A nuclear rotor with a frozen quasiparticle at spin 33/2: bounds from sums of squares

A rigid core with rotational constants a_k = 1, 6, 3 carries a fixed angular momentum j = (0, 0, 9/2). Its energy is Σ a_k (S_k − j_k)², less the constant 60.75. On the 34 states of S = 33/2, with [S_x, S_y] = iS_z,
H = S_x² + 6 S_y² + 3 S_z² − 27 S_z.
Bound the lowest eigenvalue E.

Bounds are rounded outwards (lower ones down, upper ones up). Gaps and percentages come from the printed numbers, unless stated otherwise.

A coherent state along the unit vector n has ⟨S_x²⟩ = 264 n_x² + 8.25, so ⟨H⟩ = 264 n_x² + 1584 n_y² + 792 n_z² − 445.5 n_z + 82.5. At n = (√0.8236, 0, 0.42), E ≤ 252.53. At the unrounded minimum the curvatures of ⟨H⟩/S are 52.61 and 160.0, so harmonic fluctuations would lower its 252.527 by (√160.0 − √52.61)²/4, to 245.248 (uncertified). With m the projection on the unrounded best n, the states m = 31/2 and 29/2 lie 106 and 207 above m = 33/2, and |⟨33/2|H|29/2⟩| ≈ 38.6. Mixing m ≥ 29/2 gives E ≤ 245.559, m ≥ 25/2 gives E ≤ 244.794, m ≥ 17/2 gives E ≤ 244.659 and m ≥ 1/2 gives E ≤ 244.654.

Berezin–Lieb. H is an integral over coherent-state projectors, which resolve the identity, of a function found by S_x → 17.5 n_x and S_x² → 17.5·18 n_x² − 8.75. So E is at least that function's minimum on the sphere. The function is 315 n_x² + 1890 n_y² + 945 n_z² − 472.5 n_z − 87.5. Adding −315 (n² − 1) and completing squares, E ≥ −87.5 + 315 − 236.25²/630 ≥ 138.90.

Real squares. Adding −1 times the Casimir S_x² + S_y² + S_z² = 288.75 gives H − 288.75 = 5 S_y² + 2 S_z² − 27 S_z. Completing each square, E ≥ 288.75 − 13.5²/2 ≥ 197.62. Equality would need the sharp values S_y = 0 and S_z = 6.75, against ΔS_x ΔS_y ≥ |⟨S_z⟩|/2 = 3.375.

Complex squares are positive too, and bring in the commutators:
A = 0.002 S_x + 0.1 iS_y, A†A = 0.000004 S_x² + 0.01 S_y² − 0.0002 S_z,
B = 2.002 S_z − 13.45, B†B = 4.008004 S_z² − 53.8538 S_z + 180.9025.
With −0.998 times the Casimir,
H − 288.1725 = 0.002 S_x² + 5.002 S_y² + 2.002 S_z² − 27 S_z = A†A/0.002 + B†B/2.002 + r S_y² − 13.45²/2.002,
where r = 5.002 − 0.1²/0.002 ≈ 0.0020 > 0. So E ≥ 288.1725 − 13.45²/2.002 ≥ 197.81.

Diagonalization gives E ≤ 244.6466, which is about 7.88 below the best coherent state's 252.527. Gaps are shares of that 7.88. The ground state's unrounded moments give ⟨A†A/0.002⟩ ≈ 22, ⟨B†B/2.002⟩ ≈ 24 and ⟨r S_y²⟩ ≈ 0.0091. The harmonic estimate is too high by 7.6%. The best sums of squares of polynomials of degree d in the spin give these bounds, beside the (uncertified) moments of their dual solutions. Each row has its own certificate, which isn't printed, so d = 1 can beat the rounded squares above.
d | operators | E ≥ | gap | ⟨S_x²⟩ | ⟨S_y²⟩ | ⟨S_z²⟩ | ⟨S_z⟩ | time
1 | 4 | 197.8583 | 594% | 243.42 | 0.05 | 45.29 | 6.73 | 20 ms
2 | 9 | 243.5542 | 14% | 220.15 | 4.12 | 64.48 | 7.21 | 50 ms
3 | 16 | 244.5963 | 0.64% | 221.02 | 4.51 | 63.22 | 7.15 | 0.1 s
4 | 25 | 244.6397 | 0.088% | 221.13 | 4.54 | 63.07 | 7.15 | 0.3 s
exact | – | 244.6465 | – | 221.16 | 4.55 | 63.05 | 7.15 | –

For other spins, with the linear terms multiplied by S/16.5, the energy, that scale and each method's gap are below. The row S = 33/2 uses the figures above, and the others unrounded ones.
S | E ≤ | scale | Berezin–Lieb | real squares | d = 1 | d = 2
4 | 24.12 | 3.76 | 704% | 252% | 247% | 3.1%
8 | 72.57 | 4.59 | 1141% | 479% | 475% | 18%
33/2 | 244.65 | 7.88 | 1342% | 597% | 594% | 14%
33 | 852.18 | 15.2 | 1369% | 622% | 621% | 6.8%
66 | 3153.92 | 30.0 | 1381% | 634% | 633% | 3.3%